Raising a lower bound for paired electrons, a few operators at a time: 8 electrons in 8 orbitals of [F···CH₃···OOH]⁻ with C 2.53 Å from F and 1.52 Å from O6

The reacting complex [F···CH₃···OOH]⁻, with C 2.53 Å from F and 1.52 Å from O6, in a straight line. Bond lengths in Å: C–H2, C–H3, C–H4 1.08. We keep 8 electrons in 8 delocalized RHF/6-31G orbitals, named by their main parts, and freeze the other 28. Filled in the mean field: 1 = σ(C–H3) + σ(C–H4) + σ(C–H2), 2 = σ(C–H3) + σ(C–H4) − σ(C–H2), 3 = σ(C–H3) − σ(C–H4), 4 = p(F). Empty: 5 = σ*(C–O6), 6 = σ*(C–H3) + σ*(C–H4) + σ*(C–H2), 7 = σ*(C–H3) + σ*(C–H4) − σ*(C–H2), 8 = σ*(C–H3) − σ*(C–H4).

We keep only the states in which every orbital is empty or holds a pair (seniority zero), so that each orbital is a pseudospin. Let b_p remove the pair from orbital p, and n_p = b_p†b_p. Operators on different orbitals commute, b_p b_p = 0 and b_p b_p† = 1 − n_p. Then H = Σ ε_p n_p + Σ_(p<q) [V_pq n_p n_q + K_pq (b_p†b_q + b_q†b_p)], where ε is the energy of a pair, V the repulsion of two pairs and K the exchange integral. It is defined by these rounded values, in millihartree, and any others are zero.
ε1 = −6523, ε2 = −5736, ε3 = −5727, ε4 = −3767, ε5 = −4368, ε6 = −4143, ε7 = −4158, ε8 = −4194
V12 = 1793, V13 = 1792, V14 = 941, V15 = 1792, V16 = 1783, V17 = 1912, V18 = 1926, V23 = 1730, V24 = 868, V25 = 1777, V26 = 1727, V27 = 1881, V28 = 1772, V34 = 871, V35 = 1766, V36 = 1761, V37 = 1735, V38 = 1866, V45 = 825, V46 = 886, V47 = 861, V48 = 860, V56 = 1627, V57 = 1808, V58 = 1827, V67 = 1654, V68 = 1687, V78 = 1789
K12 = 125, K13 = 126, K14 = 5, K15 = 54, K16 = 86, K17 = 49, K18 = 49, K23 = 41, K24 = 1, K25 = 19, K26 = 47, K27 = 122, K28 = 37, K34 = 1, K35 = 19, K36 = 54, K37 = 34, K38 = 120, K45 = 13, K46 = 1, K47 = 1, K48 = 1, K56 = 40, K57 = 20, K58 = 21, K67 = 96, K68 = 104, K78 = 33

E₀ is the lowest energy of this H for 4 pairs. Leaving out states can only raise the energy, so a lower bound for this H is not one for the whole active space. ⟨H⟩ is linear in the moments, the expectation values of normal-ordered products. As H is real, we can take the state to be real, so that a product and its adjoint have the same moment. Minimizing ⟨H⟩ over all values of the moments that meet a chosen set of necessary conditions is a semidefinite program, and gives a lower bound (the moment or sum-of-squares hierarchy, or bootstrap).

The conditions that we impose are:
- Products of occupations have the moments of some probability distribution over determinants with 4 pairs. Any other moment has the box bounds ±0.5.
- The square O†O has ⟨O†O⟩ ≥ 0 for every real combination O of the operators in a chosen basis, so that their moment matrix ⟨A†B⟩ is positive semidefinite. The basis can hold products of b, b† and n on up to two orbitals. The matrix has a block for each change in the number of pairs: b (with nb), b† (with nb†), b†b (with 1, n and nn), bb and b†b†. A moment enters the program when it first appears in H or in a condition, so a larger basis can bring new unknowns. So we test a candidate on the known part of its matrix, leaving out the operators whose products with it are new moments.

This H is small enough to diagonalize, so we do that first. To make a trial state, we take the main kets of the exact lowest state, and optimize and round their amplitudes. This trial state, which we don't normalize, gives an upper bound. Its kets list the orbitals that hold a pair.
ψ = 200|1 2 3 4⟩ − 14|1 3 4 7⟩ − 13|1 2 4 8⟩ − 7|2 3 4 6⟩ − 5|2 3 4 5⟩ − 5|1 2 4 6⟩ − 4|1 3 4 6⟩ − 3|1 2 4 7⟩ − 3|2 3 4 7⟩ − 3|1 3 4 8⟩ − 3|2 3 4 8⟩ − 2|1 2 4 5⟩ − 2|1 3 4 5⟩ − |1 2 3 5⟩ + |1 4 7 8⟩
Its energy is U ≈ −13783.746, and its correlation energy, counted from its first ket, is 26. The orbitals hold 2.00, 1.99, 1.99, 2.00, 0.00, 0.00, 0.01 and 0.01 electrons. By the gap we mean U minus the lower bound, and by a gain or loss a rise or fall of the lower bound. We also use E₀ to judge our progress and decide when to stop.

We start with these operators in the basis:
Block b†: b1†, b2†, b3†, b4†, b5†, b6†, b7†, b8†
The bound is then −14031.0.

At each step we look for single operators or small groups that would rule out the current minimizer, and shortlist them, mainly by cheap estimates that use ψ. We try each candidate by solving again, and keep the one that raises the bound most per operator. Those that we show or work through are picked afterwards: the winner, and a sample that favours large gains and violations. Choices are made before rounding, and ties or very near ties are broken arbitrarily. Gains, losses and computed bounds follow from the rounded gaps, so a very small gain or loss shows as zero. Moments, matrix entries, weights and other diagnostics are each rounded from unrounded values, so they can disagree in the last digits, or show as zero when small. Numbers are computed in floating point unless they are called proved. Proved bounds are rounded outwards, and the windows between them come from the printed numbers, as do percentages. By the minimizer we mean the optimal moments, taken near their analytic centre if they aren't unique.

The dual solution is a certificate: it writes ⟨H⟩ as the bound plus nonnegative terms, such as weighted squares. A term's slack is its value in ψ, so the slacks add up to the gap and show where the bound, or ψ, falls short. In a tight certificate, an operator's square can therefore have a large weight only if the operator nearly annihilates ψ. A certificate's split into squares isn't unique, so squares that we quote in different places can come from different splits.

Step 1. The gap is 247.3. We try 28 candidates, and show 11.
Terms with most slack, taking at most one from each block: the square of b6† + 0.79 b8† + 0.75 b7† + 0.49 b5† + … with weight 50 has 113; 121(0.5 + ⟨b6†b8⟩) has 61; 110(0.5 + ⟨b6†b7⟩) has 55.
(a) The minimizer has ⟨b6†b8⟩ = −0.5 (0.00 in ψ; coefficient 208 in ⟨H⟩, counting every term with this moment), ⟨n8⟩ = 0 and ⟨n6n8⟩ = 0. For O = n8b6† + 0.4 b8†,
⟨O†O⟩ = [⟨n8⟩ − ⟨n6n8⟩] + 0.16[1 − ⟨n8⟩] + 0.8⟨b6†b8⟩ = 0.00 + 0.16 − 0.40 = −0.24, against 0.17 in ψ.
Adding n8b6† would bring in 6 new moments, and constrain ⟨b6†b8⟩, whose box-bound term has slack 61. It gains 58.2.
(b) The minimizer has ⟨b7†b8⟩ = −0.34 (0.00 in ψ; coefficient 66 in ⟨H⟩) and ⟨n7n8⟩ = 0. For O = n8b7† + 0.3 b8†,
⟨O†O⟩ = [⟨n8⟩ − ⟨n7n8⟩] + 0.09[1 − ⟨n8⟩] + 0.6⟨b7†b8⟩ = 0.000 + 0.090 − 0.204 = −0.114, against 0.10 in ψ.
Adding n8b7† would bring in 6 new moments. It gains 4.6.
(c) The minimizer has ⟨n6⟩ = 0. For O = b8†b6 + n8,
⟨O†O⟩ = [⟨n6⟩ − ⟨n6n8⟩] + ⟨n8⟩ + 2⟨b6†b8⟩ = 0.00 + 0.00 − 1.00 = −1.00, against 0.01 in ψ.
Adding b8†b6 and n8 would constrain ⟨b6†b8⟩, whose box-bound term has slack 61. They gain 70.1.
Gains from other candidates: b7†b6 and n7 → 63.6; b6, b7 and b8 → 168.7; b6 and b8 → 70.1; n6b7† → 51.6; n7b6† → 53.4; n6b8† → 56.2; n6b8† and n8b6† → 70.1; n7b8† → 4.6.
We keep n8b6†. The new certificate has n8b6† in the square of n8b6† + 0.12 b8†, with weight 653, and its cross terms with n8b6† supply 150 of the coefficient 208 of ⟨b6†b8⟩ in ⟨H⟩.

In tables, O combines the new operators, and perhaps some already in the basis, so that its square has a negative average at the minimizer.

Step 2. The gap is 189.1. We try 31 candidates, and show 9.
The off-diagonal moments that lower the minimizer's energy most, relative to ψ, are ⟨b6†b7⟩ = −0.5 (0.00 in ψ; coefficient 192 in ⟨H⟩), ⟨b5†b6⟩ = −0.5 (0.00 in ψ; coefficient 80 in ⟨H⟩), ⟨b7†b8⟩ = −0.5 (0.00 in ψ; coefficient 66 in ⟨H⟩) and ⟨b6†b8⟩ = −0.11 (0.00 in ψ; coefficient 208 in ⟨H⟩).
The minimizer has ⟨b6†b7⟩ = −0.5 (0.00 in ψ; coefficient 192 in ⟨H⟩), ⟨n6⟩ = 0 and ⟨n6n7⟩ = 0. For O = n6b7† + 0.4 b6†,
⟨O†O⟩ = [⟨n6⟩ − ⟨n6n7⟩] + 0.16[1 − ⟨n6⟩] + 0.8⟨b6†b7⟩ = 0.00 + 0.16 − 0.40 = −0.24, against 0.16 in ψ.
Adding n6b7† would bring in 6 new moments, and constrain ⟨b6†b7⟩, whose box-bound term has slack 69. It gains 66.1.
Other candidates:
add | O | ⟨O†O⟩ | in ψ | gain
n6, b6†b7 | n6 + b6†b7 | −1.0 | 0.01 | 74.0
b8†b6, b8†b7 | b8†b6 + b8†b7 | −1.1 | 0.01 | 74.8
b6, b7 | b6 + b7 | −1.0 | 0.01 | 74.0
n5b6†, n6b5† | n5b6† + n6b5† | −1.0 | 0.01 | 24.3
n6b5† | n6b5† + 0.4 b6† | −0.24 | 0.16 | 23.0
n7b6† | n7b6† + 0.4 b7† | −0.24 | 0.17 | 65.9
n6b8† | n6b8† + 0.9 n8b6† | −0.19 | 0.010 | 11.9
n7b8† | n7b8† + 0.4 b7† | −0.24 | 0.17 | 11.0
We keep n6b7†.

If a square averages to −v at the minimizer, forcing it up to zero should raise the bound by about kv²/2, where k is its stiffness. A new operator often gains more than that, since it allows other squares too. One extra solve gives the stiffness of every square: 1/k = gᵀ(∇²Φ)⁻¹g, where g is the gradient of that average with respect to the independent moments, and Φ = −μ Σ log det is the interior-point solver's barrier, summed over the blocks and scalar inequalities, at the central path's point with μ = gap/200. These estimates can be a poor guide, so we leave them out at steps where box bounds account for much of the gap, and out of a step's table, or its set of worked examples, if that has an estimate far above the gap.

Step 3. The gap is 123.0. We try 30 candidates, and show 9.
Terms with most slack: the square of n8b6† + 0.71 b3† + 0.62 b2† + 0.61 b8† + … with weight 82 has 71; 46(0.5 + ⟨b5†b6⟩) has 23.
(a) The minimizer has ⟨b5†b6⟩ = −0.5 (0.00 in ψ; coefficient 80 in ⟨H⟩), ⟨n5⟩ = 0 and ⟨n5n6⟩ = 0. For O = n5b6† + 0.4 b5†,
⟨O†O⟩ = [⟨n5⟩ − ⟨n5n6⟩] + 0.16[1 − ⟨n5⟩] + 0.8⟨b5†b6⟩ = 0.00 + 0.16 − 0.40 = −0.24, against 0.16 in ψ.
Adding n5b6† would bring in 6 new moments, and give the enlarged matrix the lowest eigenvalue −0.24, whose eigenvector's square has stiffness 3700, which suggests a gain of 107. It gains 28.0.
(b) The minimizer has ⟨n6⟩ = 0.01, ⟨n5n8⟩ = 0, ⟨n6n8⟩ = 0 and ⟨n8b5†b6⟩ = 0.07. For O = b8†b5 + b8†b6,
⟨O†O⟩ = [⟨n5⟩ − ⟨n5n8⟩] + [⟨n6⟩ − ⟨n6n8⟩] + 2[⟨b5†b6⟩ − ⟨n8b5†b6⟩] = 0.00 + 0.01 − 1.14 = −1.13, against 0.01 in ψ.
Adding b8†b5 and b8†b6 would give eigenvalue −0.56 and stiffness 2100, so we expect 329, except that a gain can't exceed the gap. They gain 32.5.
Gains from other candidates: b5 and b6 → 27.9; n7b2† → 4.4; n5b6† and n6b5† → 35.4; n6b5† → 26.5; n5b7† → 7.1; n5b8† → 7.8; n8b5† → 8.3.
We keep n5b6†. The new certificate has n5b6† in the square of n8b6† − 0.7 n5b6† − 0.11 b5† − 0.05 b7† + …, with weight 425, and its cross terms with n5b6† supply 65 of the coefficient 80 of ⟨b5†b6⟩ in ⟨H⟩.

Step 4. The gap is 95.0. We try 30 candidates, and show 9.
(a) The minimizer has ⟨b7†b8⟩ = −0.5 (0.00 in ψ; coefficient 66 in ⟨H⟩), ⟨n7⟩ = 0 and ⟨n7n8⟩ = 0. For O = n7b8† + 0.4 b7†,
⟨O†O⟩ = [⟨n7⟩ − ⟨n7n8⟩] + 0.16[1 − ⟨n7⟩] + 0.8⟨b7†b8⟩ = 0.00 + 0.16 − 0.40 = −0.24, against 0.17 in ψ.
Adding n7b8† would bring in 7 new moments, and give eigenvalue −0.24 and stiffness 970, so we expect 28. It gains 18.1.
(b) The minimizer has ⟨b5†b8⟩ = −0.5 (0.00 in ψ; coefficient 42 in ⟨H⟩), ⟨n8⟩ = 0.01 and ⟨n5n8⟩ = 0. For O = n8b5† + 0.4 b8†,
⟨O†O⟩ = [⟨n8⟩ − ⟨n5n8⟩] + 0.16[1 − ⟨n8⟩] + 0.8⟨b5†b8⟩ = 0.01 + 0.16 − 0.40 = −0.23, against 0.16 in ψ.
Adding n8b5† would bring in 6 new moments, and give eigenvalue −0.26 and stiffness 550, so we expect 19. It gains 14.2.
Gains from other candidates: the constant, n7 and b7†b8 → 18.7; n7 and b7†b8 → 18.7; b8†b7 and n8 → 18.7; b7 and b8 → 18.7; n6b5† → 7.4; n5b7† → 11.8; n8b7† → 17.6.
We keep n7b8†.

Step 5. The gap is 76.9. We try 31 candidates, and show 10.
Terms with most slack: the square of n8b6† + 0.7 b3† + 0.58 n6b7† + 0.44 b2† + … with weight 373 has 23; 31(0.5 + ⟨b5†b8⟩) has 15.
(a) The minimizer has ⟨b5†b8⟩ = −0.5 (0.00 in ψ; coefficient 42 in ⟨H⟩), ⟨n5⟩ = 0.00, ⟨n8⟩ = 0.01, ⟨n5n7⟩ = 0.00, ⟨n7n8⟩ = 0 and ⟨n7b5†b8⟩ = 0.02. For O = b7†b5 + b7†b8,
⟨O†O⟩ = [⟨n5⟩ − ⟨n5n7⟩] + [⟨n8⟩ − ⟨n7n8⟩] + 2[⟨b5†b8⟩ − ⟨n7b5†b8⟩] = 0.00 + 0.01 − 1.04 = −1.03, against 0.01 in ψ.
Adding b7†b5 and b7†b8 gains 16.1.
(b) The minimizer has ⟨b6†b7⟩ = −0.12 (0.00 in ψ; coefficient 192 in ⟨H⟩), ⟨n6⟩ = 0.01, ⟨n7⟩ = 0.00 and ⟨n6n7⟩ = 0. For O = n7b6† + 0.9 n6b7†,
⟨O†O⟩ = [⟨n7⟩ − ⟨n6n7⟩] + 0.81[⟨n6⟩ − ⟨n6n7⟩] + 1.8⟨b6†b7⟩ = 0.00 + 0.01 − 0.22 = −0.21, against 0.011 in ψ.
Adding n7b6† would bring in 5 new moments. It gains 11.7.
(c) The minimizer has ⟨n5n8⟩ = 0. For O = n5b8† + 0.4 b5†,
⟨O†O⟩ = [⟨n5⟩ − ⟨n5n8⟩] + 0.16[1 − ⟨n5⟩] + 0.8⟨b5†b8⟩ = 0.00 + 0.16 − 0.40 = −0.24, against 0.16 in ψ.
Adding n5b8† would bring in 6 new moments. It gains 15.4.
Gains from other candidates: b8†b5 and n8 → 15.9; b5 and b8 → 15.9; n5b7† → 14.7; n5b7† and n7b5† → 15.3; n7b5† → 14.1; n8b5† → 15.3; n8b7† → 0.7.
We keep n5b8†. The new certificate has n5b8† in the square of n8b6† − 0.99 n5b6† + 0.85 n7b8† − 0.81 n5b8† − 0.11 b5† + …, with weight 193, and its cross terms with n5b8† supply 34 of the coefficient 42 of ⟨b5†b8⟩ in ⟨H⟩.

Step 6. The gap is 61.5. We try 30 candidates, and show 10.
(a) The minimizer has ⟨b5†b7⟩ = −0.5 (0.00 in ψ; coefficient 40 in ⟨H⟩), ⟨n5⟩ = 0.01 and ⟨n7⟩ = 0.00. For O = b5 + b7,
⟨O†O⟩ = ⟨n5⟩ + ⟨n7⟩ + 2⟨b5†b7⟩ = 0.01 + 0.00 − 1.00 = −0.99, against 0.01 in ψ.
Adding b5 and b7 gains 15.3.
(b) The minimizer has ⟨n5n6⟩ = 0, ⟨n6n7⟩ = 0 and ⟨n6b5†b7⟩ = 0.01. For O = b6†b5 + b6†b7,
⟨O†O⟩ = [⟨n5⟩ − ⟨n5n6⟩] + [⟨n7⟩ − ⟨n6n7⟩] + 2[⟨b5†b7⟩ − ⟨n6b5†b7⟩] = 0.01 + 0.00 − 1.02 = −1.01, against 0.01 in ψ.
Adding b6†b5 and b6†b7 gains 15.3.
(c) The minimizer has ⟨n5n7⟩ = 0. For O = n5b7† + 0.4 b5†,
⟨O†O⟩ = [⟨n5⟩ − ⟨n5n7⟩] + 0.16[1 − ⟨n5⟩] + 0.8⟨b5†b7⟩ = 0.01 + 0.16 − 0.40 = −0.23, against 0.16 in ψ.
Adding n5b7† would bring in 5 new moments. It gains 14.9.
Gains from other candidates: the constant, n5 and b5†b7 → 15.3; n5 and b5†b7 → 15.3; b7†b5 and n7 → 15.3; n7b2† → 4.1; n5b7† and n7b5† → 15.4; n7b5† → 14.3; n8b7† → 1.1.
We keep n5b7†.

Step 7. The gap is 46.6. We try 30 candidates, and show 10.
Terms with most slack: the square of n8b6† + 0.68 b3† + 0.6 n6b7† + 0.4 b2† + … with weight 406 has 21.
(a) The minimizer has ⟨n8b3†b6⟩ = 0.014 (0.000 in ψ; coefficient 0 in ⟨H⟩). For A = n6b3† and B = n8b6†,
⟨A†A⟩ = ⟨n6⟩ − ⟨n3n6⟩ = 0.0084
⟨A†B⟩ = ⟨n8b3†b6⟩ = 0.0135, ⟨B†B⟩ = ⟨n8⟩ − ⟨n6n8⟩ = 0.013
So O = A − 0.9B has ⟨O†O⟩ = −0.0054, against 0.0044 in ψ.
Adding n6b3† would bring in 8 new moments, and give eigenvalue −0.0052 and stiffness 38000, so we expect 0.5. It gains 0.4.
(b) The minimizer has ⟨b6†b7⟩ = −0.12 (0.00 in ψ; coefficient 192 in ⟨H⟩), ⟨b6†b8⟩ = −0.11 (0.00 in ψ; coefficient 208 in ⟨H⟩), ⟨n6⟩ = 0.01, ⟨n7⟩ = 0.00, ⟨n8⟩ = 0.01 and ⟨b7†b8⟩ = −0.03. For O = b6 + 0.8 b7 + 0.8 b8,
⟨O†O⟩ = ⟨n6⟩ + 0.64⟨n7⟩ + 0.64⟨n8⟩ + 1.6⟨b6†b7⟩ + 1.6⟨b6†b8⟩ + 1.28⟨b7†b8⟩ = 0.01 + 0.00 + 0.01 − 0.19 − 0.18 − 0.04 = −0.39, against 0.019 in ψ.
Adding b6, b7 and b8 would give eigenvalue −0.17 and stiffness 2900, so we expect 42. They gain 25.0.
(c) The minimizer has ⟨b5†b7⟩ = −0.041 (0.00 in ψ; coefficient 40 in ⟨H⟩), ⟨n5⟩ = 0.01, ⟨n7⟩ = 0.001 and ⟨n5n7⟩ = 0. For O = n7b5† + 0.9 n5b7†,
⟨O†O⟩ = [⟨n7⟩ − ⟨n5n7⟩] + 0.81[⟨n5⟩ − ⟨n5n7⟩] + 1.8⟨b5†b7⟩ = 0.001 + 0.008 − 0.074 = −0.065, against 0.0082 in ψ.
Adding n7b5† would bring in 6 new moments, and give eigenvalue −0.038 and stiffness 510, so we expect 0.4. It gains 0.5.
Gains from other candidates: b5†b6, b5†b7 and b5†b8 → 25.9; n6, b6†b7 and b6†b8 → 25.0; n7b2† → 4.5; n8b2† → 0.6; n7b3† → 0.5; n7b6† → 11.0; n6b8† → 10.7.
We keep n7b6†. The new certificate has n7b6† in the square of n7b8† + 0.86 n6b7† + 0.27 n7b6† + 0.04 b7† + …, with weight 359, and its cross terms with n7b6† supply 172 of the coefficient 192 of ⟨b6†b7⟩ in ⟨H⟩.

Step 8. The gap is 35.6. We try 31 candidates, and show 8.
Off the diagonal, the energy is lowered most by ⟨b6†b8⟩ = −0.13 (0.00 in ψ; coefficient 208 in ⟨H⟩), ⟨b2†b7⟩ = −0.11 (−0.07 in ψ; coefficient 244 in ⟨H⟩) and ⟨b3†b8⟩ = −0.11 (−0.06 in ψ; coefficient 240 in ⟨H⟩).
add | lowest eigenvector of the enlarged matrix | eigenvalue −v | eigenvector's square in ψ | k | kv²/2 | gain
b5†b6, b5†b8 | 0.7 b5†b6 + 0.7 b5†b8 | −0.12 | 0.006 | 3200 | 23 | 13.4
b6, b8 | 0.7 b6 + 0.7 b8 | −0.12 | 0.006 | 3100 | 22 | 13.0
n5b2† | 0.8 b2† − 0.5 n5b2† + 0.1 b7† + 0.03 b6† + … | −0.0084 | 0.0019 | 78000 | 2.8 | 1.3
n8b2† | 0.7 n8b2† − 0.7 n7b8† + 0.2 b2† − 0.09 n8b6† + … | −0.0042 | 0.0026 | 53000 | 0.5 | 0.9
n3b6† | 0.6 n8b6† − 0.5 b3† − 0.4 b6† + 0.4 n3b6† + … | −0.0038 | 0.0017 | 190000 | 1.4 | 1.2
n6b5† | 0.7 n6b5† + 0.7 n5b6† + 0.1 n5b7† + 0.1 n6b7† + … | −0.10 | 0.013 | 940 | 4.7 | 4.2
n6b8† | 0.7 n6b8† + 0.7 n8b6† + 0.09 b8† + 0.08 b6† + … | −0.13 | 0.021 | 2000 | 17 | 13.2
n8b7† | 0.8 n7b8† + 0.6 n8b7† + 0.1 n8b6† + 0.03 b8† + … | −0.028 | 0.0092 | 2500 | 1.0 | 0.9
We keep n6b8†.

Step 9. The gap is 22.37. We try 24 candidates, and show 8.
Terms with most slack: the square of n5b6† + 0.48 n5b8† + 0.45 n5b7† + 0.39 b1† + … with weight 161 has 8.
(a) The minimizer has ⟨b5†b6⟩ = −0.14 (0.00 in ψ; coefficient 80 in ⟨H⟩), ⟨n5⟩ = 0.03, ⟨n6⟩ = 0.00 and ⟨n5n6⟩ = 0. For O = n6b5† + 0.9 n5b6†,
⟨O†O⟩ = [⟨n6⟩ − ⟨n5n6⟩] + 0.81[⟨n5⟩ − ⟨n5n6⟩] + 1.8⟨b5†b6⟩ = 0.00 + 0.02 − 0.25 = −0.23, against 0.005 in ψ.
Adding n6b5† would bring in 5 new moments, and give eigenvalue −0.15 and stiffness 990, so we expect 11. It gains 6.22.
(b) For O = b5†b6 + 0.9 n5,
⟨O†O⟩ = [⟨n6⟩ − ⟨n5n6⟩] + 0.81⟨n5⟩ + 1.8⟨b5†b6⟩ = 0.00 + 0.02 − 0.25 = −0.23, against 0.005 in ψ.
Adding n5 and b5†b6 would give eigenvalue −0.12 and stiffness 1700, so we expect 12. They gain 6.22.
(c) The minimizer has ⟨b5†b7⟩ = −0.074 (0.00 in ψ; coefficient 40 in ⟨H⟩), ⟨n7⟩ = 0.00 and ⟨n5n7⟩ = 0.000. For O = n7b5† + 0.9 n5b7†,
⟨O†O⟩ = [⟨n7⟩ − ⟨n5n7⟩] + 0.81[⟨n5⟩ − ⟨n5n7⟩] + 1.8⟨b5†b7⟩ = 0.000 + 0.024 − 0.133 = −0.109, against 0.008 in ψ.
Adding n7b5† would bring in 6 new moments, and give eigenvalue −0.073 and stiffness 420, so we expect 1.1. It gains 1.04.
Gains from other candidates: b6†b5 and n6 → 6.11; b5 and b6 → 6.09; n6b1† → 0.23; n8b2† → 1.23; n8b5† → 1.25.
We keep n6b5†.

Step 10. The gap is 16.15. We try 26 candidates, and show 7.
Terms with most slack: the square of n7b8† + 0.96 b2† + 0.7 b3† + 0.53 b1† + … with weight 283 has 5.1.
(a) The minimizer has ⟨b2†b7⟩ = −0.096 (−0.069 in ψ; coefficient 244 in ⟨H⟩), ⟨n2n7⟩ = 0.0028 (0.0004 in ψ) and ⟨n7⟩ = 0.0032 (0.0053 in ψ). For O = n7b2† + 0.1 b7†,
⟨O†O⟩ = [⟨n7⟩ − ⟨n2n7⟩] + 0.01[1 − ⟨n7⟩] + 0.2⟨b2†b7⟩ = 0.0004 + 0.0100 − 0.0192 = −0.0088, against 0.00093 in ψ.
Adding n7b2† would bring in 9 new moments, and give eigenvalue −0.014 and stiffness 16000, so we expect 1.6. It gains 0.68.
(b) The minimizer has ⟨b5†b8⟩ = −0.11 (0.00 in ψ; coefficient 42 in ⟨H⟩), ⟨n5⟩ = 0.02, ⟨n8⟩ = 0.00 and ⟨n5n8⟩ = 0. For O = n8b5† + 0.9 n5b8†,
⟨O†O⟩ = [⟨n8⟩ − ⟨n5n8⟩] + 0.81[⟨n5⟩ − ⟨n5n8⟩] + 1.8⟨b5†b8⟩ = 0.000 + 0.016 − 0.198 = −0.182, against 0.007 in ψ.
Adding n8b5† would bring in 7 new moments, and give eigenvalue −0.11 and stiffness 550, so we expect 3.3. It gains 2.25.
Gains from other candidates: n5, b5†b7 and b5†b8 → 8.71; b6†b5, b6†b7 and b6†b8 → 8.81; b5, b7 and b8 → 8.82; n8b3† → 3.26; n7b5† → 1.73.
We keep n8b3†. To see why n8b3† and b8† go together, note that n8b3†|1 2 4 8⟩ = b8†|1 2 3 4⟩. These kets have amplitudes −13 and 200 in ψ, so they cancel in n8b3† + 0.065 b8†. Its square averages to 0.000015 in ψ, against 0.0042 for n8b3† alone. The new certificate has n8b3† in the square of n8b3† − 0.3 n7b8† − 0.21 n6b8† + 0.07 b8† + …, with weight 517, and its cross terms with n8b3† supply 72 of the coefficient 240 of ⟨b3†b8⟩ in ⟨H⟩.

Step 11. The gap is 12.89. We try 25 candidates, and show 9.
Off the diagonal, the energy is lowered most by ⟨b2†b7⟩ = −0.101 (−0.069 in ψ; coefficient 244 in ⟨H⟩), ⟨b5†b8⟩ = −0.09 (0.00 in ψ; coefficient 42 in ⟨H⟩) and ⟨b7†b8⟩ = −0.05 (0.00 in ψ; coefficient 66 in ⟨H⟩).
add | eigenvector | −v | in ψ | k | kv²/2 | gain
n5, b5†b7, b5†b8 | 0.6 n5 + 0.6 b5†b8 + 0.6 b5†b7 | −0.14 | 0.006 | 1700 | 17 | 6.81
b6†b5, b6†b7, b6†b8 | 0.6 b6†b5 + 0.6 b6†b8 + 0.6 b6†b7 | −0.14 | 0.006 | 1900 | 19 | 6.83
b7†b5, n7, b7†b8 | 0.6 b7†b5 + 0.6 n7 + 0.5 b7†b8 | −0.13 | 0.006 | 1800 | 15 | 5.52
b5, b7, b8 | 0.6 b5 + 0.6 b8 + 0.6 b7 | −0.14 | 0.006 | 1900 | 19 | 6.81
n5b2† | 0.8 b2† − 0.5 n5b2† + 0.09 b7† + 0.03 b6† + … | −0.0075 | 0.0011 | 110000 | 3.1 | 1.29
n7b2† | 0.8 n7b2† + 0.5 b2† + 0.1 b7† − 0.05 n5b7† + … | −0.016 | 0.0018 | 18000 | 2.3 | 1.19
n7b5† | 0.7 n7b5† + 0.7 n5b7† + 0.1 n5b8† + 0.1 n7b8† + … | −0.084 | 0.013 | 590 | 2.1 | 1.40
n8b5† | 0.7 n8b5† + 0.7 n5b8† + 0.09 n7b8† + 0.06 b8† + … | −0.087 | 0.011 | 640 | 2.4 | 1.58
n8b7† | 0.7 n8b7† + 0.7 n7b8† + 0.2 b3† + 0.2 n8b3† + … | −0.052 | 0.0095 | 1100 | 1.5 | 1.14
We keep b6†b5, b6†b7 and b6†b8.

Step 12. The gap is 6.06. We try 31 candidates, and show 10.
Slack in each block or other part of the certificate, leaving out any that rounds to zero: determinants 0.4, b†b 0.5, b† 5.2.
Terms with most slack: the square of n7b6† + 0.66 b2† + 0.52 b1† + 0.38 b3† + … with weight 253 has 2.4; the square of b6†b8 + 0.93 b6†b7 + 0.63 b6†b5 with weight 29 has 0.5.
(a) The minimizer has ⟨n7⟩ = 0.000 (0.005 in ψ), ⟨b2†b7⟩ = −0.089 (−0.069 in ψ; coefficient 244 in ⟨H⟩) and ⟨n2n7⟩ = 0. For O = n7b2† + 0.1 b7†,
⟨O†O⟩ = [⟨n7⟩ − ⟨n2n7⟩] + 0.01[1 − ⟨n7⟩] + 0.2⟨b2†b7⟩ = 0.0000 + 0.0100 − 0.0178 = −0.0078, against 0.00093 in ψ.
Adding n7b2† would bring in 10 new moments, and give eigenvalue −0.012 and stiffness 28000, so we expect 2.0. It gains 1.52.
(b) The minimizer has ⟨n1n6⟩ = 0.0020 (0.0010 in ψ), ⟨b1†b6⟩ = −0.040 (−0.035 in ψ; coefficient 172 in ⟨H⟩) and ⟨n6⟩ = 0.0020. For O = n6b1† + 0.04 b6†,
⟨O†O⟩ = [⟨n6⟩ − ⟨n1n6⟩] + 0.0016[1 − ⟨n6⟩] + 0.08⟨b1†b6⟩ = 0.00000 + 0.00160 − 0.00320 = −0.00160, against 0.00004 in ψ.
Adding n6b1† would bring in 7 new moments, and give eigenvalue −0.0026 and stiffness 68000, so we expect 0.23. It gains 0.09.
(c) The minimizer has ⟨n7⟩ = 0.000 (0.005 in ψ) and ⟨b2†b7⟩ = −0.089 (−0.069 in ψ; coefficient 244 in ⟨H⟩). For A = b6†b7 and B = b6†b2,
⟨A†A⟩ = ⟨n7⟩ − ⟨n6n7⟩ = 0.000
⟨A†B⟩ = ⟨b2†b7⟩ − ⟨n6b2†b7⟩ = −0.089, ⟨B†B⟩ = ⟨n2⟩ − ⟨n2n6⟩ = 0.99
So O = A + 0.1B has ⟨O†O⟩ = −0.0079, against 0.0013 in ψ.
Adding b6†b2 would give eigenvalue −0.0085 and stiffness 62000, so we expect 2.2. It gains 1.82.
Gains from other candidates: b6†b1 → 0.08; b7†b2 and n7 → 1.53; n5n6 → 0.01; b2 and b7 → 1.52; n5b2† → 0.91; n6b3† → 0.02; n7b5† → 0.00.
We keep b6†b2. Note that b6†b7|1 3 4 7⟩ = b6†b2|1 2 3 4⟩. These kets have amplitudes −14 and 200 in ψ, so they cancel in b6†b7 + 0.07 b6†b2. Its square averages to 0.00045 in ψ, against 0.0053 for b6†b7 alone. The new certificate has b6†b2 in the square of b6†b7 + 0.1 b6†b8 + 0.08 b6†b5 + 0.08 b6†b2, with weight 321, and its cross terms with b6†b2 supply 48 of the coefficient 244 of ⟨b2†b7⟩ in ⟨H⟩.

Step 13. The gap is 4.24. We try 31 candidates, and show 7.
Terms with most slack: the square of b1† + 0.92 b3† + 0.82 b2† + 0.38 n6b8† + … with weight 340 has 1.4; the square of b6†b7 + 0.23 b6†b8 + 0.22 b6†b5 + 0.08 b6†b2 with weight 223 has 0.35.
(a) The minimizer has ⟨n5n8⟩ = 0.0032 (0.0000 in ψ), ⟨b3†b8⟩ = −0.072 (−0.065 in ψ; coefficient 240 in ⟨H⟩), ⟨n5⟩ = 0.0048 (0.001 in ψ), ⟨n3⟩ = 0.9929, ⟨n8⟩ = 0.0051, ⟨n3n5⟩ = 0.0004, ⟨n3n8⟩ = 0, ⟨n3n5n8⟩ = 0 and ⟨n5b3†b8⟩ = 0.000. For O = n8b3† − 0.9 n5b3† + 0.8 b3† + 0.1 b8†,
⟨O†O⟩ = [⟨n8⟩ − ⟨n3n8⟩] + 0.81[⟨n5⟩ − ⟨n3n5⟩] + 0.64[1 − ⟨n3⟩] + 0.01[1 − ⟨n8⟩] − 1.8[⟨n5n8⟩ − ⟨n3n5n8⟩] + 1.6[⟨n8⟩ − ⟨n3n8⟩] + 0.36⟨b3†b8⟩ − 1.44[⟨n5⟩ − ⟨n3n5⟩] − 0.18⟨n5b3†b8⟩ = 0.0232 (diagonal) − 0.0299 (cross terms) = −0.0067, against 0.00086 in ψ.
Adding n5b3† would bring in 7 new moments, and give eigenvalue −0.0036 and stiffness 86000, so we expect 0.56. It gains 0.09.
(b) The minimizer has ⟨b6†b7⟩ = −0.003 (0.002 in ψ; coefficient 192 in ⟨H⟩). For A = b6†b7, B = n6 and C = b6†b2,
⟨A†A⟩ = ⟨n7⟩ − ⟨n6n7⟩ = 0.005
⟨A†B⟩ = ⟨b6†b7⟩ = −0.0032, ⟨B†B⟩ = ⟨n6⟩ = 0.002
⟨A†C⟩ = ⟨b2†b7⟩ − ⟨n6b2†b7⟩ = −0.072, ⟨B†C⟩ = ⟨b2†b6⟩ = −0.030, ⟨C†C⟩ = ⟨n2⟩ − ⟨n2n6⟩ = 0.99
So O = A + 0.9B + 0.1C has ⟨O†O⟩ = −0.0090, against 0.0037 in ψ.
Adding n6 would give eigenvalue −0.0062 and stiffness 85000, so we expect 1.6. It gains 1.08.
Gains from other candidates: b5†b2 and b5†b7 → 0.10; n5 → 0.06; b2, b6 and b7 → 0.69; n3b1† → 0.09; n5b2† → 0.21.
We keep n6. The new certificate has n6 in the square of n6 + 0.56 b6†b8 + 0.55 b6†b7 + 0.2 b6†b5 + …, with weight 164, and its cross terms with n6 supply 178 of the coefficient 192 of ⟨b6†b7⟩ in ⟨H⟩.

Step 14. The gap is 3.16. We try 29 candidates, and show 7.
Slack by part: determinants 0.45, b†b 1.45, b† 1.26.
Terms with most slack: the square of n6 + 0.94 b6†b7 + 0.53 b6†b8 + 0.2 b6†b5 + … with weight 152 has 1.4; the square of b1† + 0.85 b3† + 0.4 b2† + 0.09 b8† + … with weight 856 has 0.8.
(a) The minimizer has ⟨n5⟩ = 0.0042 (0.0008 in ψ). For A = b1†, B = n5b1†, C = b6† and D = b8†,
⟨A†A⟩ = 1 − ⟨n1⟩ = 0.00338
⟨A†B⟩ = ⟨n5⟩ − ⟨n1n5⟩ = 0.00236, ⟨B†B⟩ = ⟨n5⟩ − ⟨n1n5⟩ = 0.0024
⟨A†C⟩ = ⟨b1†b6⟩ = −0.042, ⟨B†C⟩ = ⟨n5b1†b6⟩ = 0.000, ⟨C†C⟩ = 1 − ⟨n6⟩ = 1.00
⟨A†D⟩ = ⟨b1†b8⟩ = −0.020, ⟨B†D⟩ = ⟨n5b1†b8⟩ = 0.000, ⟨C†D⟩ = ⟨b6†b8⟩ = 0.00, ⟨D†D⟩ = 1 − ⟨n8⟩ = 1.00
So O = A − 0.8B + 0.04C + 0.02D has ⟨O†O⟩ = −0.0010, against 0.00032 in ψ.
Adding n5b1† would bring in 9 new moments, and give eigenvalue −0.0010 and stiffness 210000, so we expect 0.11. It gains 0.06.
(b) The minimizer has ⟨b6†b8⟩ = −0.002 (0.002 in ψ; coefficient 208 in ⟨H⟩). For A = b6†b8, B = n6 and C = b6†b3,
⟨A†A⟩ = ⟨n8⟩ − ⟨n6n8⟩ = 0.005
⟨A†B⟩ = ⟨b6†b8⟩ = −0.0021, ⟨B†B⟩ = ⟨n6⟩ = 0.002
⟨A†C⟩ = ⟨b3†b8⟩ − ⟨n6b3†b8⟩ = −0.070, ⟨B†C⟩ = ⟨b3†b6⟩ = −0.036, ⟨C†C⟩ = ⟨n3⟩ − ⟨n3n6⟩ = 0.99
So O = A + 0.9B + 0.1C has ⟨O†O⟩ = −0.0077, against 0.0034 in ψ.
Adding b6†b3 would bring in the new moment ⟨n6b2†b3⟩, and give eigenvalue −0.0045 and stiffness 110000, so we expect 1.1. It gains 0.70.
Gains from other candidates: b6†b1 → 0.32; b3, b6 and b8 → 0.52; n5b2† → 0.32; n5b3† → 0.26; b2†b5† and b5†b7† → 0.21.
We keep b6†b3. Note that b6†b8|1 2 4 8⟩ = b6†b3|1 2 3 4⟩. These kets have amplitudes −13 and 200 in ψ, so they cancel in b6†b8 + 0.065 b6†b3. Its square averages to 0.00045 in ψ, against 0.0046 for b6†b8 alone. The new certificate has b6†b3 in the square of b6†b8 + 0.39 n6 + 0.08 b6†b3 + 0.08 b6†b5 + …, with weight 344, and its cross terms with b6†b3 supply 54 of the coefficient 240 of ⟨b3†b8⟩ in ⟨H⟩.

Step 15. The gap is 2.464. We try 29 candidates, and show 6.
Off the diagonal, the energy is lowered most by ⟨b1†b6⟩ = −0.043 (−0.035 in ψ; coefficient 172 in ⟨H⟩), ⟨b2†b8⟩ = −0.023 (−0.015 in ψ; coefficient 74 in ⟨H⟩), ⟨b1†b7⟩ = −0.020 (−0.015 in ψ; coefficient 98 in ⟨H⟩) and ⟨b1†b8⟩ = −0.020 (−0.015 in ψ; coefficient 98 in ⟨H⟩).
add | eigenvector | −v | in ψ | k | kv²/2 | gain
b2†b3 | 0.7 b2†b3 + 0.7 n6 + … | −0.43 | 0.004 | 10 | 0.92 | 0.669
b3†b2 | 0.7 b3†b2 + 0.7 n6 + … | −0.43 | 0.004 | 10 | 0.92 | 0.669
n6b2, n6b3 | 0.7 n6b2 + 0.7 n6b3 | −0.43 | 0.002 | 10 | 0.92 | 0.672
n6b2† | 0.7 n6b2† + 0.7 b3† + 0.03 b8† + 0.03 b6† + … | −0.43 | <0.001 | 10 | 0.92 | 0.699
n6b3† | 0.7 n6b3† + 0.7 b2† + 0.03 b7† + 0.03 b6† + … | −0.43 | <0.001 | 10 | 0.92 | 0.703
b2b6, b3b6 | 0.7 b2b6 + 0.7 b3b6 | −0.43 | 0.002 | 10 | 0.92 | 0.672
We keep n6b3†.

Step 16. The gap is 1.761. We try 30 candidates, and show 10.
Off the diagonal, the energy is lowered most by ⟨b1†b6⟩ = −0.043 (−0.035 in ψ; coefficient 172 in ⟨H⟩), ⟨b1†b7⟩ = −0.021 (−0.015 in ψ; coefficient 98 in ⟨H⟩), ⟨b1†b8⟩ = −0.021 (−0.015 in ψ; coefficient 98 in ⟨H⟩) and ⟨b3†b8⟩ = −0.0666 (−0.0645 in ψ; coefficient 240 in ⟨H⟩).
add | eigenvector | −v | in ψ | k | kv²/2 | gain
n1, b1†b6 | b1†b6 + 0.04 n1 + … | −0.0019 | 0.00009 | 190000 | 0.34 | 0.160
n5 | 0.7 b6†b8 + 0.5 b6†b7 + 0.4 n6 − 0.3 n5 + … | −0.00048 | 0.0013 | 230000 | 0.026 | 0.075
b6†b1 | 0.9 n6 + 0.4 b6†b5 + 0.3 b6†b8 + 0.05 b6†b1 + … | −0.0022 | 0.00045 | 250000 | 0.61 | 0.473
n1b3† | 0.7 n1b3† − 0.7 b1† + 0.2 b3† + 0.1 n6b3† + … | −0.00041 | 0.0015 | 170000 | 0.014 | 0.030
n3b1† | 0.8 n3b1† − 0.4 b3† − 0.3 n6b3† + 0.3 b1† + … | −0.0019 | 0.00093 | 82000 | 0.15 | 0.121
n5b2† | 0.8 b2† − 0.5 n5b2† + 0.06 b7† + … | −0.0020 | 0.00003 | 260000 | 0.52 | 0.216
n7b2† | 0.9 n7b2† + 0.5 b2† + 0.09 b7† + 0.03 n7b8† + … | −0.00064 | 0.00010 | 26000 | 0.005 | 0.014
n8b5† | 0.7 n8b5† − 0.5 n7b8† + 0.4 n8b3† + 0.4 b3† + … | −0.0039 | 0.0032 | 54 | <0.001 | 0.001
n8b7† | 0.7 n8b7† + 0.5 n8b3† + 0.5 b3† − 0.2 n7b8† + … | −0.0050 | 0.0019 | 450 | 0.006 | 0.026
b2†b5†, b5†b7† | b2†b5† + 0.07 b5†b7† | −0.0026 | 0.00063 | 92000 | 0.31 | 0.147
We keep b6†b1. Note that n6|2 3 4 6⟩ = b6†b1|1 2 3 4⟩. These kets have amplitudes −7 and 200 in ψ, so they cancel in n6 + 0.035 b6†b1. Its square averages to 0.0010 in ψ, against 0.0022 for n6 alone. The new certificate has b6†b1 in the square of n6 + 0.76 b6†b8 + 0.22 b6†b5 + 0.05 b6†b1 + …, with weight 192, and its cross terms with b6†b1 supply 15 of the coefficient 98 of ⟨b1†b8⟩ in ⟨H⟩.

Steps 17 and 18, showing only what we keep:
step | gap | add | O | ⟨O†O⟩ | in ψ | gain
17 | 1.288 | n6b1† | b2† + n6b1† | −1.0 | 0.01 | 0.690
18 | 0.598 | n6n7 | n6n7 + 0.8 b6†b8 + 0.05 b6†b3 | −0.0017 | 0.00029 | 0.046

With 20 operators added, the bound is −13784.298 and the gap is 0.552. We stop here to keep the program small.

Gains from completing one block: b†b → 0.360; b → 0.360; b† → 0.288; bb → 0.124; b†b† → 0.103.
Putting every allowed operator into the basis would leave a gap of 0.192.

To see which of the first 17 choices still matter, we take each out of the final basis in turn:
operators | gain when added | loss if removed now
n8b6† | 58.2 | 0.006
n6b7† | 66.1 | 4.79
n5b6† | 28.0 | 0.020
n7b8† | 18.1 | 0.014
n5b8† | 15.4 | 0.023
n5b7† | 14.9 | 0.019
n7b6† | 11.0 | 0.065
n6b8† | 13.2 | 1.527
n6b5† | 6.22 | 2.383
n8b3† | 3.26 | 0.022
b6†b5, b6†b7, b6†b8 | 6.83 | 11.82
b6†b2 | 1.82 | 3.12
n6 | 1.08 | 2.81
b6†b3 | 0.70 | 1.552
n6b3† | 0.703 | 0.770
b6†b1 | 0.473 | 1.035
n6b1† | 0.690 | 0.723

The sum-of-squares certificate for the conditions that we chose, rounded to rational numbers and verified in exact arithmetic, proves E₀ ≥ −13784.299. These are some of its main squares:
weight | operator | slack
3608 | n6b1† − 0.49 b1† + 0.06 n6b3† − 0.03 b3† + … | 0.04
2293 | n6b3† − 0.51 b3† + 0.07 n6b8† + 0.06 n8b3† + … | 0.03
1248 | b2† + 0.1 b1† + 0.07 b7† + 0.03 b3† + … | 0.07
642 | b3† + 0.11 n8b3† + 0.07 b8† + 0.03 b6† + … | 0.04
448 | b6†b7 + 0.75 n6n7 + 0.24 n6 + 0.08 b6†b2 + … | 0.01
418 | b6†b8 + 0.22 n6 + 0.07 b6†b3 + 0.04 b6†b5 + … | 0.01
Note that b2†|1 3 4 7⟩ = b7†|1 2 3 4⟩. These kets have amplitudes −14 and 200 in ψ, so they cancel in b2† + 0.07 b7†. Its square averages to 0.00073 in ψ, against 0.0056 for b2† alone.

With the trial state, we have proved −13784.299 ≤ E₀ ≤ −13783.746, a window of 0.553, or 2.1% of ψ's correlation energy. Our earlier diagonalization gave E₀ ≈ −13783.938, so the lower bound is off by 0.361 and the upper by 0.192.